The zero-point energy of springs on a graph of five sites and six bonds

Each site has a position x and a momentum p = −i∂/∂x. Enclose the lowest eigenvalue E₀ of
  (a) 2H = Σ pᵢ² + 4x₁² + x₂² + 4x₃² + 4x₄² + x₅² + (x₁ − x₂)² + (x₁ − x₃)² + (x₂ − x₃)² + 2(x₂ − x₄)² + 3(x₃ − x₄)² + 3(x₃ − x₅)²
  (b) 2H = Σ pᵢ² + 3x₁² + 3x₂² + 3x₃² + 3x₄² + 3x₅² + (x₁ − x₂)² + (x₁ − x₃)² + (x₂ − x₃)² + (x₂ − x₄)² + (x₃ − x₄)² + (x₃ − x₅)²
  (c) 2H = Σ pᵢ² + 4x₁² + x₂² + 4x₃² + 4x₄² + x₅² + (x₁ − x₂)² + 3(x₁ − x₃)² + 2(x₂ − x₃)² + (x₂ − x₄)² + 3(x₃ − x₄)² + 3(x₃ − x₅)²

Bounds are rounded outwards (lower ones down, upper ones up), and the rounded matrix W has its diagonal lowered where the proof needs it. Percentages come from the rounded numbers as printed.

(a) The potential is xᵀKx/2, with K = [[6, −1, −1, 0, 0], [−1, 5, −1, −2, 0], [−1, −1, 12, −3, −3], [0, −2, −3, 9, 0], [0, 0, −3, 0, 4]]. Dropping the springs gives E₀ ≥ 4, and a product of Gaussians gives E₀ ≤ ½Σ√Kᵢᵢ = 5/2 + √3 + √5/2 + √6/2 ≤ 6.5749. The exact answer is ½ tr √K, so let W be a rounded, symmetric √K. With A = ∇ + Wx and R = K − W², 2H = A†·A + ΣWᵢᵢ + xᵀRx. If R is diagonally dominant then R ⪰ 0, and ½ tr W is a lower bound. The energy of the state exp(−xᵀWx/2) exceeds that by ¼ tr(RW⁻¹), which is at most (tr R)/(4w) if W ⪰ w > 0.

Keeping only the diagonal and the bonds, take W = [[2.3, −0.2, −0.2, 0, 0], [−0.2, 2, −0.2, −0.4, 0], [−0.2, −0.2, 3.3, −0.5, −0.6], [0, −0.4, −0.5, 2.8, 0], [0, 0, −0.6, 0, 1.7]].
Then R = [[0.63, −0.18, 0.08, −0.18, −0.12], [−0.18, 0.76, −0.18, −0.18, −0.12], [0.08, −0.18, 0.42, −0.03, 0], [−0.18, −0.18, −0.03, 0.75, −0.3], [−0.12, −0.12, 0, −0.3, 0.75]], whose diagonal dominates by 0.07, 0.1, 0.13, 0.06, 0.21. So E₀ ≥ 6.05. Gershgorin's discs give w = 1.1, and E₀ ≤ 6.05 + 3.31/(4·1.1) = 2993/440 ≤ 6.8023, which does not improve on the earlier upper bound.

Take W = [[2.35, −0.25, −0.2, −0.05, −0.05], [−0.25, 2.1, −0.25, −0.4, −0.05], [−0.2, −0.25, 3.3, −0.5, −0.6], [−0.05, −0.4, −0.5, 2.85, −0.05], [−0.05, −0.05, −0.6, −0.05, 1.8]].
Then R = [[0.37, 0.04, 0.0125, 0.0575, 0.0725], [0.04, 0.3025, 0.07, −0.16, 0.0125], [0.0125, 0.07, 0.3975, −0.065, 0.0125], [0.0575, −0.16, −0.065, 0.4625, −0.09], [0.0725, 0.0125, 0.0125, −0.09, 0.3925]], whose diagonal dominates by 0.1875, 0.02, 0.2375, 0.09, 0.205. So E₀ ≥ 6.2. Gershgorin's discs give w = 1.05, and E₀ ≤ 6.2 + 1.925/(4·1.05) = 799/120 ≤ 6.6584, which does not improve on the earlier upper bound.

Hence 6.2 ≤ E₀ ≤ 6.5749, a gap of 15% of the upper bound on what the springs add (6.5749 − 4 = 2.5749). Numerically (uncertified) E₀ ≈ 6.4053, so the lower bound has 55% of the slack.

(b) Now K = [[5, −1, −1, 0, 0], [−1, 6, −1, −1, 0], [−1, −1, 7, −1, −1], [0, −1, −1, 5, 0], [0, 0, −1, 0, 4]]. Without springs, E₀ ≥ 5√3/2 ≥ 4.3301, and a product of Gaussians gives E₀ ≤ ½Σ√Kᵢᵢ = 1 + √5 + √6/2 + √7/2 ≤ 5.7837.

Take W = [[2.1, −0.2, −0.2, 0, 0], [−0.2, 2.3, −0.2, −0.2, 0], [−0.2, −0.2, 2.5, −0.2, −0.2], [0, −0.2, −0.2, 2.1, 0], [0, 0, −0.2, 0, 1.9]].
Then R = [[0.51, −0.16, −0.12, −0.08, −0.04], [−0.16, 0.59, −0.12, −0.16, −0.04], [−0.12, −0.12, 0.59, −0.12, −0.12], [−0.08, −0.16, −0.12, 0.51, −0.04], [−0.04, −0.04, −0.12, −0.04, 0.35]], whose diagonal dominates by 0.11, 0.11, 0.11, 0.11, 0.11. So E₀ ≥ 5.45. Gershgorin's discs give w = 1.7, and E₀ ≤ 5.45 + 2.55/(4·1.7) = 5.825, which does not improve on the earlier upper bound.

Take W = [[2.18, −0.22, −0.22, −0.02, −0.02], [−0.22, 2.38, −0.22, −0.22, −0.02], [−0.22, −0.22, 2.6, −0.22, −0.22], [−0.02, −0.22, −0.22, 2.18, −0.02], [−0.02, −0.02, −0.22, −0.02, 1.96]].
Then R = [[0.15, −0.05, −0.0056, −0.01, 0.0296], [−0.05, 0.19, −0.0056, −0.05, 0.0296], [−0.0056, −0.0056, 0.0464, −0.0056, −0.01], [−0.01, −0.05, −0.0056, 0.15, 0.0296], [0.0296, 0.0296, −0.01, 0.0296, 0.1088]], whose diagonal dominates by 0.0548, 0.0548, 0.0196, 0.0548, 0.01. So E₀ ≥ 5.65. Gershgorin's discs give w = 1.68, and E₀ ≤ 5.65 + 0.6452/(4·1.68) ≤ 5.7461.

Hence 5.65 ≤ E₀ ≤ 5.7461, a gap of 6.8% of the upper bound on what the springs add (5.7461 − 4.3301 = 1.416). Numerically E₀ ≈ 5.7211, so the lower bound has 74% of the slack.

(c) Now K = [[8, −1, −3, 0, 0], [−1, 5, −2, −1, 0], [−3, −2, 15, −3, −3], [0, −1, −3, 8, 0], [0, 0, −3, 0, 4]]. Without springs, E₀ ≥ 4, and a product of Gaussians gives E₀ ≤ ½Σ√Kᵢᵢ = 1 + 2√2 + √5/2 + √15/2 ≤ 6.8830.

Keeping only the diagonal and the bonds, take W = [[2.6, −0.2, −0.5, 0, 0], [−0.2, 1.9, −0.4, −0.2, 0], [−0.5, −0.4, 3.6, −0.5, −0.5], [0, −0.2, −0.5, 2.6, 0], [0, 0, −0.5, 0, 1.6]].
Then R = [[0.95, −0.3, 0.02, −0.29, −0.25], [−0.3, 1.15, 0, −0.3, −0.2], [0.02, 0, 1.13, 0.02, −0.4], [−0.29, −0.3, 0.02, 0.95, −0.25], [−0.25, −0.2, −0.4, −0.25, 1.19]], whose diagonal dominates by 0.09, 0.35, 0.69, 0.09, 0.09. So E₀ ≥ 6.15. Gershgorin's discs give w = 1.1, and E₀ ≤ 6.15 + 5.37/(4·1.1) = 3243/440 ≤ 7.3705, which does not improve on the earlier upper bound.

Take W = [[2.7, −0.25, −0.5, −0.05, −0.05], [−0.25, 2.1, −0.4, −0.25, −0.05], [−0.5, −0.4, 3.7, −0.5, −0.55], [−0.05, −0.25, −0.5, 2.7, −0.05], [−0.05, −0.05, −0.55, −0.05, 1.85]].
Then R = [[0.3925, −0.015, 0.0475, −0.045, −0.0625], [−0.015, 0.3025, 0.0425, −0.015, −0.0475], [0.0475, 0.0425, 0.3475, 0.0475, −0.0175], [−0.045, −0.015, 0.0475, 0.3925, −0.0625], [−0.0625, −0.0475, −0.0175, −0.0625, 0.2675]], whose diagonal dominates by 0.2225, 0.1825, 0.1925, 0.2225, 0.0775. So E₀ ≥ 6.525. Gershgorin's discs give w = 1.15, and E₀ ≤ 6.525 + 1.7025/(4·1.15) ≤ 6.8952, which does not improve on the earlier upper bound.

Hence 6.525 ≤ E₀ ≤ 6.8830, a gap of 12% of the upper bound on what the springs add (6.883 − 4 = 2.883). Numerically E₀ ≈ 6.7013, so the upper bound has 51% of the slack.